Delsarte–Yudin and Cohn–Woo three-point bounds for 50 particles on the sphere S¹⁴ with the Gaussian core exp(−2.5r²)

N = 50 classical particles lie on the unit sphere in ℝ¹⁵, and r is the chord between two. The energy E sums exp(−2.5r²) over all 1225 pairs, and E₀ is its minimum.

Bounds are rounded outwards (lower ones down, upper ones up). The percentages that pairs and triples leave or close come from the printed bounds.

With t = x·y = 1 − r²/2, a pair has f(t) = exp(5t − 5). The zonal polynomials of S¹⁴ are P₁ = t, P₂ = (15t² − 1)/14, P₃ = (17t³ − 3t)/14, P₄ = (323t⁴ − 102t² + 3)/224, … By the addition theorem, each structure factor S_k = 1 + (1/25) Σ_pairs P_k(t) is a sum of squares. For h = Σ c_k P_k,
E = 1250 c₀ − 25 h(1) + Σ_pairs (f − h) + 25 Σ_(k≥1) c_k S_k,
so E₀ ≥ 1250 c₀ − 25 h(1) if h ≤ f and c₁, c₂, … ≥ 0.

Where should h touch f? The uniform moments are ⟨t^j⟩ = 0, 1/15, 0, 1/85, … If S₁ to S_m vanished, a particle's 49 partners would have Σ t^j = 50⟨t^j⟩ − 1 = −1, 7/3, −1, −7/17, … up to j = m. Rule m, the Gauss or Radau quadrature for these sums, puts w partners at each root t of a polynomial. As f's derivatives are nonnegative, its Hermite interpolant there is an h ≤ f. Each has c_k ≥ 0, and proves E₀ ≥ 25 Σ w f. The last column is the rule's own 1 + Σ w P_(m+1)(t), which no real configuration can make negative. All entries are calculated from the unrounded t and w.
m | polynomial | t (w) | f(t) | lower bound | S_(m+1)
1 | 49t + 1 | −0.020 (49) | 0.006084 | 7.45 | −2.5
2 | (t + 1)(36t − 1) | −1 (2.3), 1/36 (46.7) | 4.540×10⁻⁵, 0.007742 | 9.04 | −1.6
3 | 51t² + 21t − 2 | −0.492 (8.59), 0.080 (40.41) | 0.0005770, 0.01004 | 10.266 | 1.3
At m = 4, the rule has a root outside (−1, 1). Rule 3 has S₅ = 1.3, S₆ = 0.84, S₇ = 0.92, S₈ = 1.1, S₉ = 1.0, and nothing negative up to k = 16, so by duality those degrees add nothing.

For an explicit h of degree 3, round the nodes to −0.5, −0.5, 0.1, 0.1 (doubled where h is tangent). Calculated unrounded and shown to 6 decimals, f's divided differences are
order 0: 0.000553, 0.000553, 0.011109, 0.011109
order 1: 0.002765, 0.017593, 0.055545
order 2: 0.024713, 0.063253
order 3: 0.064233
h = 0.000553 + 0.002765(t + 0.5) + 0.024713(t + 0.5)² + 0.064233(t + 0.5)²(t − 0.1)
= 0.006508 + 0.037113t + 0.082523t² + 0.064233t³
= 0.01201 + 0.048449 P₁ + 0.077021 P₂ + 0.052898 P₃.
Here f − h = (t + 0.5)²(t − 0.1)² f⁽⁴⁾(ξ)/24 ≥ 0, h(1) = 0.190378 and E₀ ≥ 10.25.

Could real particles follow rule 3? Call its shells A, B. The polynomials ℓ_a = Σ ℓ_ak P_k that are 1 on shell a and 0 on the others are 0.1396 − 1.7503 P₁, 0.8604 + 1.7503 P₁. Sums of their products would be uniform averages, so a pair in shell c, at t, would carry 50 Σ ℓ_ak ℓ_bk P_k(t)/n_k − ℓ_a(1)δ_bc − ℓ_b(1)δ_ac triangles with the other sides a and b, where n_k = 1, 15 counts harmonics. The table uses the unrounded t and ℓ.
ab on c | Gram determinant | count
AA on A | 0.038 | −0.823
AB on A | 0.549 | 8.416
BB on A | 0.739 | 31.991
AA on B | 0.549 | 1.79
AB on B | 0.739 | 6.803
BB on B | 0.982 | 32.604
The count is negative for AA on A. About one particle, each of its B partners would see others at azimuthal cosines −0.501 (×6.803), 0.074 (×32.604), so (from the unrounded values) their structure factors on S¹³ would start 0, 0, 0.19, 1.31, 1.3, 0.84.

For three distinct particles x, y, z let u = x·y, v = x·z, p = y·z − uv and q = (1 − u²)(1 − v²). The zonal polynomials of the azimuths about x become Q₀ = 1, Q₁ = p, Q₂ = (14p² − q)/13, Q₃ = (16p³ − 3pq)/13, Q₄ = (96p⁴ − 32p²q + q²)/65, Q₅ = (24p⁵ − 12p³q + pq²)/13, … Averaged over triples, M_k[i, j] = 48⟨u^i v^j Q_k⟩ + ⟨u^(i+j) (1 − u²)^k⟩ is positive semidefinite, by the same addition theorem, and the Gram determinant requires q ≥ p². A semidefinite program adds this up to total degree D, and interval arithmetic verifies its bound.
D | moments | nearest shells t (w) with w > 0.06, uncertified | lower bound | seconds
6 | 22 | −0.49 (8.5), 0.01 (5.4), 0.09 (35) | 10.301 | 0.1
8 | 40 | −0.58 (3.7), −0.37 (5.9), 0.08 (39.3), 0.55 (0.1) | 10.436 | 0.7
10 | 66 | −0.67 (1.2), −0.49 (5.4), −0.07 (13.6), 0.12 (28.7), 0.44 (0.1) | 10.527 | 0.4
12 | 101 | −0.52 (6.9), −0.25 (0.3), 0.002 (24.1), 0.15 (17.6) | 10.540 | 3.9
14 | 146 | −0.51 (7.2), 0 (23.7), 0.15 (18.1) | no gain | 12
16 | 203 | −0.51 (7.2), 0 (23.7), 0.15 (18.1) | no gain | 9.5

The best of 1000 numerical descents has, numerically, 11 kinds of site, with t from −0.725 to 0.216. Its verified energy gives 10.540 ≤ E₀ ≤ 10.645. Random positions average 18.308, so the correlation energy (the amount that the upper bound saves) is 7.663. Pairs alone leave 4.9% of the correlation energy. Triples close 9.2% of that at D = 6, 44.9% at D = 8, 68.9% at D = 10, 72.3% at D = 12, 72.3% at D = 14 and 72.3% at D = 16, leaving 1.4%.

At D = 8 the gain over pairs (uncertified) falls to 44% without M₀, 26% without M₁ and 67% without M₂. It stays above 95% without any one of q ≥ p², M₃ and M₄. At D = 14, S₁ to S₅ are 0, 0.0041, 0.057, 1.4, 1.2 in the relaxed optimum (where 0 means under 10⁻⁴) and 1.0×10⁻⁵, 0.014, 0.061, 1.4, 1.2 in the trial. On the trial, the certificate's slack comes from penalized triangles (57%), M₂ (23%), M₁ (11%), pairs off the contacts (7%) and smaller terms (2%).